Weighted clusters for the spin-1/2 XXZ model in a field on the Shastry–Sutherland lattice with the diagonals of its squares, J = (1, 1, 1), Δ = 3, h = 7

Spins 1/2 sit on the infinite Shastry–Sutherland lattice with the diagonals of its squares. Its 2D cell has four sites (A1 to A4), and A3(0,−1) is A3 shifted by (0,−1) cells. Each cell's 14 bonds form three symmetry classes:
class 1, J₁ = 1: A1–A3, A1–A3(0,−1), A1–A4, A1–A4(−1,0), A2–A3, A2–A3(1,0), A2–A4, A2–A4(0,1) (making a connected net)
class 2, J₂ = 1: A1–A2(−1,0), A3–A4(0,1) (making dimers)
class 3, J₃ = 1: A1–A2, A1–A2(−1,−1), A3–A4, A3–A4(−1,1) (diagonals, making chains)
H = Σ J (SˣᵢSˣⱼ + SʸᵢSʸⱼ + Δ SᶻᵢSᶻⱼ) − h Σ Sᶻᵢ counts each bond once, with Δ = 3, h = 7 and ħ = 1. Bound the ground-state energy per site, e.

Bounds are rounded outwards (lower ones down, upper ones up), and a tiny safety margin can shift even round values. Unless stated otherwise, gaps and percentages come from the printed numbers.

Let t₁, t₂, t₃ be the means of ⟨SˣSˣ + SʸSʸ⟩ over each class, z₁, z₂, z₃ those of ⟨SᶻSᶻ⟩ over each class and m that of ⟨Sᶻ⟩ over the sites. Then e = 2t₁ + 0.5 t₂ + t₃ + 6z₁ + 1.5 z₂ + 3z₃ − 7m. Let each bond take the field |J| from each end. One bond splits by its total Sᶻ, with levels −1.25, −0.25, −0.25, 1.75. Term by term, e ≥ −(7/2) × 1.25 = −4.3750.

Any state bounds e from above. These repeat a unit along the given cell vectors, perhaps with commuting or disjoint gates on top, so that interval arithmetic can evaluate them on the infinite lattice.
optimized unit | repeated by | e ≤
four unentangled spins | (1,0) (0,1) | −1.75 + 10⁻⁶
four spins with 14 commuting gates exp(−iθSᶻSᶻ), one a bond, in local axes | (1,0) (0,1) | −1.8256
one 16-site cluster | (2,0) (1,−2) | −1.8126
one 16-site cluster joined by three 4-site gates | (2,0) (1,−2) | −1.8282

For Anderson's cluster bound, spread one cell's total couplings, 8 for t₁, 2 for t₂, 4 for t₃, 24 for z₁, 6 for z₂, 12 for z₃ and −28 for m, over the matching terms in a cluster, to make an operator W. Averaged over its symmetry copies, ⟨W⟩ = 4e in the ground state, so e ≥ λ/4 for its lowest eigenvalue λ. The weights can be tuned, and other terms added with weights that cancel over equivalent places, since neither changes that average. These are six of 50 clusters tried with tuned weights, each the best trade-off of bound and simplicity in its size range, except V, picked as a weaker contrast:
I, a tetrahedron with two of its twelve neighbours: A1, A2, A3, A4, A1(1,0), A4(0,1)
II, A1 with its seven neighbours: A1, A2(−1,0), A3, A4(−1,0), A4, A3(0,−1), A2, A2(−1,−1)
III, A1 with its seven neighbours and two further sites: A1, A2(−1,0), A3, A4(−1,0), A4, A3(0,−1), A2, A2(−1,−1), A3(−1,0), A4(−1,1)
IV, a class-2 bond with its ten neighbours: A1, A2(−1,0), A3, A4(−1,0), A4, A3(−1,0), A3(0,−1), A4(−1,1), A2, A1(−1,0), A1(0,1), A2(−1,−1)
V, a tetrahedron with eight of its twelve neighbours: A1, A2, A3, A4, A1(1,0), A2(−1,0), A3(0,−1), A4(0,1), A1(0,1), A2(0,−1), A3(1,0), A4(−1,0)
VI, a class-2 bond with its ten neighbours and two further sites: A1, A2(−1,0), A3, A4(−1,0), A4(0,1), A3(−1,−1), A2, A1(−1,0), A1(0,1), A2(−1,−1), A4, A3(−1,0), A3(0,−1), A4(−1,1)

The table has certified lower bounds on e, with the number of free weights in brackets. The gap is from a row's best bound to the best trial state's energy, relative to that energy's magnitude, 1.8282.
cluster | sites | bonds by class | equal weights | tuned weights | added pair terms | added three-site terms | gap | seconds
I | 6 | 6+2+2 | −2.7327 | −1.9966 (19) | −1.9846 (25) | −1.9614 (67) | 7.3% | 0.4
II | 8 | 10+2+4 | −2.4528 | −1.9201 (16) | −1.9146 (20) | −1.8977 (59) | 3.8% | 1
III | 10 | 12+3+6 | −2.2583 | −1.9138 (23) | −1.9036 (35) | −1.8825 (149) | 3.0% | 10
IV | 12 | 16+3+8 | −2.2558 | −1.8932 (13) | −1.8853 (23) | −1.8708 (92) | 2.3% | 21
V | 12 | 16+4+6 | −2.1319 | −1.9455 (10) | −1.9361 (16) | −1.9177 (76) | 4.9% | 23
VI | 14 | 20+5+8 | −2.3102 | −1.8805 (18) | −1.8720 (32) | not run | 2.4% | 16
On IV, tuned weights close 85% of the gap from −2.2558, added pair terms 1.8% and added three-site terms 3.4%. The 10 sites of III beat the 12 of V by 0.0352.

Number the sites of I from 1 to 6. Each row's terms share its weight evenly.
for | terms | equal weight | mean in a ground state of that W | tuned weight
t₁ | 1–3 | 4/3 | 0.018 | 1.33
t₁ | 1–4 | 4/3 | −0.020 | 1.32
t₁ | 2–3 | 4/3 | −0.021 | 1.92
t₁ | 2–4 | 4/3 | 0.012 | 1.85
t₁ | 2–6 | 4/3 | −0.142 | 0.87
t₁ | 4–5 | 4/3 | −0.084 | 0.71
t₂ | 2–5 | 1 | −0.084 | 1.1
t₂ | 3–6 | 1 | −0.026 | 0.9
t₃ | 1–2 | 2 | −0.232 | 1.66
t₃ | 3–4 | 2 | −0.469 | 2.34
z₁ | 1–3 | 4 | 0.068 | 4.72
z₁ | 1–4 | 4 | −0.063 | 4.15
z₁ | 2–3 | 4 | −0.062 | 6.13
z₁ | 2–4 | 4 | 0.057 | 5.3
z₁ | 2–6 | 4 | −0.214 | 1.38
z₁ | 4–5 | 4 | −0.076 | 2.32
z₂ | 2–5 | 3 | −0.204 | 2.4
z₂ | 3–6 | 3 | 0.067 | 3.6
z₃ | 1–2 | 6 | −0.233 | 6.32
z₃ | 3–4 | 6 | −0.243 | 5.68
m | 1 | −14/3 | 0.440 | −4.2
m | 2 | −14/3 | −0.408 | −7.23
m | 3 | −14/3 | 0.152 | −6.87
m | 4 | −14/3 | −0.138 | −5.37
m | 5 | −14/3 | 0.480 | −2.09
m | 6 | −14/3 | 0.474 | −2.24
Equal weights let m be −0.408 on site 2 but 0.480 on the equivalent site 5. Tuning gives these two terms the weights −7.2 and −2.1, and both means become 0.240 in a mixture of the tuned W's lowest states. For total Sᶻ = −1, 0, 1, 2, 3, W's lowest levels are −5.1051, −7.9887, −7.9897, −7.9879, −3.5000, and no other sector goes below the least of them. With these rounded weights, interval Cholesky factorization proves W ≥ −7.9898, so e ≥ −1.9975. The table's −1.9966 comes from a separate certificate, with the weights tuned to seven decimals.

That optimum still tells apart operators that the lattice makes equivalent. Added terms equalize the sets (a) and (b) in turn, each the best of up to four tried, using four of the six further free weights.
set | added terms | mean just before its turn | weight
(a) | Sᶻ₁Sᶻ₆ | 0.116 | 1.581
(a) | Sᶻ₃Sᶻ₅ | 0.133 | −0.248
(a) | Sᶻ₅Sᶻ₆ | 0.028 | −1.333
(b) | SˣSˣ + SʸSʸ on 1–6 | 0.050 | 0.312
(b) | SˣSˣ + SʸSʸ on 3–5 | 0.015 | −0.156
(b) | SˣSˣ + SʸSʸ on 5–6 | 0.017 | −0.156
The 26 earlier weights are now 1.619, 1.67, 1.659, 1.787, 0.586, 0.679, 1.064, 0.936, 1.572, 2.428, 4.855, 3.691, 5.901, 4.867, 2.017, 2.669, 1.928, 4.072, 6.125, 5.875, −4.575, −6.771, −6.975, −5.452, −1.599, −2.628. With this rounding, W ≥ −7.9408, so e ≥ −1.9852, a gain of 0.0123. With unrounded weights, the two steps bring 84% and 16% of the gain. The table's −1.9846 comes from a separate certificate, with all 25 free weights tuned to seven decimals.

The best lower bound is the table's entry for IV with added three-site terms, whose certificate isn't printed. So −1.8708 ≤ e ≤ −1.8282, which is 0.0782 to 0.1208 below the unentangled state's −1.75. Diagonalizing 16 sites with periods (2,0) (0,2) gives an uncertified −1.8522.
uncertified mean | optimum of cluster IV | best trial state | difference × coefficient in e
t₁ | −0.0563 | −0.0485 | 0.0156
t₂ | −0.0514 | −0.0277 | 0.0119
t₃ | −0.0561 | −0.0219 | 0.0342
z₁ | 0.0060 | 0.0063 | 0.0018
z₂ | −0.0036 | 0.0035 | 0.0107
z₃ | −0.0004 | 0.0039 | 0.0129
m | 0.2437 | 0.2500 | −0.0441
The last column adds up to 0.0430, which differs from cluster IV's gap of 0.0426 owing to rounding.

Retuning cluster IV, without added terms, at other values of h gives these bounds, beside some of its uncertified means:
h | e ≥ | m
1 | −1.2534 | 0.003
3 | −1.2844 | 0.05
5 | −1.4890 | 0.15
9 | −2.4052 | 0.26
11 | −2.9912 | 0.35
15 | −4.8751 | 0.50
Used as a trial state at another h, the original ground state has energy e + (−m)(h − 7), which can't be below that row's bound. Since e ≤ −1.8282, h = 9 gives m ≤ (−2.4052 + 1.8282)/(−2) ≤ 0.289 and h = 5 gives m ≥ (−1.4890 + 1.8282)/2 ≥ 0.169.